The number of promoted electrons in FSN from density matrices under an energy cap

FSN lies in the yz plane, with z pointing from S to N and F on the +y side. It has F–S = 1.69 Å, S–N = 1.46 Å and ∠FSN = 117°. Ĥ is the Coulomb Hamiltonian of 10 electrons (22 more are frozen) in 8 orbitals: 2a″² 11a′² 12a′² 3a″² 13a′² of Hartree–Fock (RHF) in cc-pVDZ, and the 3 virtual combinations closest to the STO-3G space. Its rounded integrals define a finite-basis problem, not the continuum one. Energies are in mEh, with totals counted from E(RHF) = −551.319 Eh. The Fock levels are 2a″ −670 (83% on F), 11a′ −654 (54% on F), 12a′ −550 (51% on N), 3a″ −512 (52% on S), 13a′ −460 (65% on N), 4a″ 112 (65% on N), 14a′ 219 (60% on S) and 15a′ 537 (58% on S). Percentages are uncertified weights of orbitals on atoms and, below, of vectors in excitations i → a of the RHF determinant (only the largest are listed).

ψ is the lowest of 606 ¹A′ states (in Cs), and A is the number of promoted electrons, the total occupation of the orbitals that RHF leaves empty. Operators are projected on these states. Enclose ⟨A⟩ in ψ by semidefinite programs over the 583 elements of the one- and two-electron density matrices, given the electron number N, the spin S and an upper bound U on the energy. Bounds are rounded outwards. Widths are taken from the printed bounds; other table entries, intermediate steps and diagnostics use unrounded values.

The one-electron matrix of A has the rounded eigenvalues 0 (×5), 1 (×3). Filling the unrounded ones from either end with 5 pairs gives A₋ = 0 ≤ A ≤ A₊ = 6. Every state has ⟨O†O⟩ ≥ 0 for O ~ aa (D), a†a† (Q) and a†a (G), and ⟨O†O + OO†⟩ ≥ 0 for aaa (T1) and a†aa (T2). For O ~ a†a that keep its spin and spatial symmetry, the eigenstate ψ also obeys 13 Brillouin equations ⟨[Ĥ, O]⟩ = 0 (B) and, being the lowest, stability, ⟨[O†, [Ĥ, O]]⟩ ≥ 0 (St). So ⟨A⟩ lies between the extremes of A over all density matrices that pass these tests and have ⟨Ĥ⟩ ≤ U; no gap is needed. With U = −86.27, from full CI, verified dual solutions give these intervals, whose widths are in units of 0.180, the distance from RHF's 0 to the uncertified true 0.180:
conditions | largest block | seconds | energy ≥ | ⟨A⟩ | width
D and occupations ≤ 2 | 21 | 0.24 | −6847 | [A₋, A₊] | 33
DQ | 21 | 0.37 | −564 | [0.00, 3.46] | 19
DQG | 34 | 0.71 | −92.7 | [0.10, 0.34] | 1.3
DQG + B | 34 | 0.71 | −92.7 | [0.11, 0.33] | 1.2
DQG + T1 + T2 | 260 | 23 | −86.74 | [0.154, 0.213] | 0.33
DQG + T1 + T2 + B | 260 | 27 | −86.74 | [0.156, 0.211] | 0.31

B removes 8.3% of the DQG width. It cannot raise the energy bound, since the relaxed set is closed under orbital rotations. T1 and T2 take the distance from that bound to U from 6.43 to 0.47, for which a square-root law predicts a width of 0.24×√(0.47/6.43) ≈ 0.065; it is 0.059. Keeping occupations between 0 and 2, DQG + B gives [0.09, 0.37] without D, [0.08, 0.55] without Q and [0.01, 3.39] without G.

On states of this N and S, with the squares O†O sorted by O's spin, the DQG certificates read, with rounded multipliers, A − 0.10 ⪰ 0.00630(U − Ĥ) + squares, whose mean in ψ includes 59% from singlet G, 17% from triplet G and 11% from triplet Q; and 0.34 − A ⪰ 0.0115(U − Ĥ) + squares, whose mean in ψ includes 65% from singlet G, 14% from triplet G and 12% from singlet Q. DQG's extreme one-electron density matrices (uncertified) differ most in:
element | of A | at the minimum | in ψ | at the maximum
4a″ | 1 | 0.054 | 0.095 | 0.183
3a″–4a″ | 0 | 0.083 | 0.147 | 0.209
13a′–14a′ | 0 | 0.068 | 0.120 | 0.178
3a″ | 0 | 1.954 | 1.916 | 1.844
The minimum has |⟨[Ĥ, O]⟩| = 26 for the rotation of 3a″ into 4a″, and a violated doublet T2 condition, led by a†(3a″) a(4a″) a(3a″). The maximum has |⟨[Ĥ, O]⟩| = 36 for the rotation of 3a″ into 4a″, and a violated doublet T2 condition, led by a†(3a″) a(4a″) a(13a′).

Looser caps give these intervals, beside the extremes over genuine states under the same cap:
cap U | all ¹A′ states (uncertified) | DQG | DQG + B | DQG + B + St
none | – | [A₋, A₊] | [A₋, 6.00] | [A₋, 4.43]
0 (RHF) | [0.00, 0.78] | [A₋, 0.87] | [A₋, 0.83] | [A₋, 0.83]
−79.8 (CISD) | [0.09, 0.30] | [0.07, 0.40] | [0.08, 0.39] | [0.08, 0.39]
−86.27 (full CI) | [0.1774, 0.1821] | [0.10, 0.34] | [0.11, 0.33] | [0.11, 0.33]

With no cap, B and St leave 74% of DQG's interval, and B alone 100%. Every other configuration has A ≥ 1, so the RHF determinant has a weight of at least 0.789 in ψ.